Ranking 4 shapes of H₈⁷⁺

Shape I: Sites 1–8 are fixed in the xy plane at (0,1), (2,1), (3,0), (3,2), (4,1), (5,0), (5,2) and (6,1), with x in units of 0.8 and y in units of 0.8√3.
Shape II: Sites 1–8 are fixed in the xy plane at (0,1), (0,3), (1,0), (1,2), (2,1), (3,2), (4,1) and (5,2), with x in units of 0.8 and y in units of 0.8√3.
Shape III: Sites 1–8 are fixed in the xy plane at (0,1), (0,3), (1,0), (1,2), (2,1), (2,3), (3,0) and (3,2), with x in units of 0.8 and y in units of 0.8√3.
Shape IV: Sites 1–8 are fixed in the xy plane at (0,2), (1,1), (2,0), (2,2), (3,1), (4,0), (5,1) and (7,1), with x in units of 0.8 and y in units of 0.8√3.
Each site holds a proton. An electron in ℝ³ has H = −½Δ − Σ Zᵢ/rᵢ in atomic units, Zᵢ being the 8 charges and rᵢ its distances to them. How do I, II, III and IV rank by the ground energy E, and by E + U with the nuclear repulsion U?

Bounds are rounded outwards (lower ones down, upper ones up). Differences and the percentage come from the printed bounds.

First, each one's point group, its repulsion, and the upper bound from an atomic orbital exp(−Zᵢrᵢ) on the best site:
I (C₂v): U = 13/1.6 + 8/√7.68 + 4/3.2 + 2/√17.92 + 1/4.8 is in [12.9425, 12.9426]. Site 5 feels the potential 6/1.6 + 1/3.2 ≈ 4.06, and gives E ≤ −4.16.
II (Cs): U = 12/1.6 + 7/√7.68 + 4/3.2 + 5/√17.92 is in [12.4570, 12.4571]. Site 5 feels the potential 5/1.6 + 1/2.77 + 1/3.2 ≈ 3.80, and gives E ≤ −3.95.
III (C₂h): U = 13/1.6 + 7/√7.68 + 4/3.2 + 3/√17.92 + 1/4.8 is in [12.8179, 12.8180]. Site 4 feels the potential 5/1.6 + 1/2.77 + 1/3.2 ≈ 3.80, and gives E ≤ −3.95.
IV (Cs): U = 12/1.6 + 6/√7.68 + 4/3.2 + 4/√17.92 + 1/4.8 + 1/√33.28 is in [12.2416, 12.2417]. Site 5 is as in II.

By Lieb's monotonicity theorem, E can't fall if none of the 28 distances shrinks. No matching of equal nuclei does that for any two of I, II, III and IV.

Write E = −k²/2. Relative to −½Δ + k²/2, each k/rᵢ has the eigenvalue 1/n on the nth shell of Sturmians (hydrogen orbitals with exponent k) about its site. Raising these to 1/(N+1) past shell N can only strengthen the attraction, and dropping them only weaken it, so finite matrices enclose E (Birman–Schwinger). The table has these enclosures, and how many of the 6 pairs they order.
N | I | II | III | IV | by E | by E+U | time
2 | [−5.91, −2.65] | [−5.88, −2.54] | [−5.89, −2.58] | [−5.88, −2.52] | 0 | 0 | 80 ms
4 | [−4.63, −4.05] | [−4.51, −3.84] | [−4.55, −3.91] | [−4.48, −3.75] | 0 | 0 | 0.1 s
6 | [−4.528, −4.428] | [−4.40, −4.29] | [−4.440, −4.343] | [−4.34, −4.16] | 3 | 4 | 0.2 s
9 | [−4.513, −4.496] | [−4.380, −4.363] | [−4.424, −4.406] | [−4.309, −4.287] | 6 | 6 | 2.3 s

With the best bounds above, the differences in E are III − I in [0.072, 0.107], II − III in [0.026, 0.061] and IV − II in [0.054, 0.093]. So I < III < II < IV. The widest enclosure is 12% of the least difference between I and IV, 0.187. The differences in E + U are II − IV in [0.122, 0.162], III − II in [0.299, 0.335] and I − III in [0.017, 0.053]. So IV < II < III < I.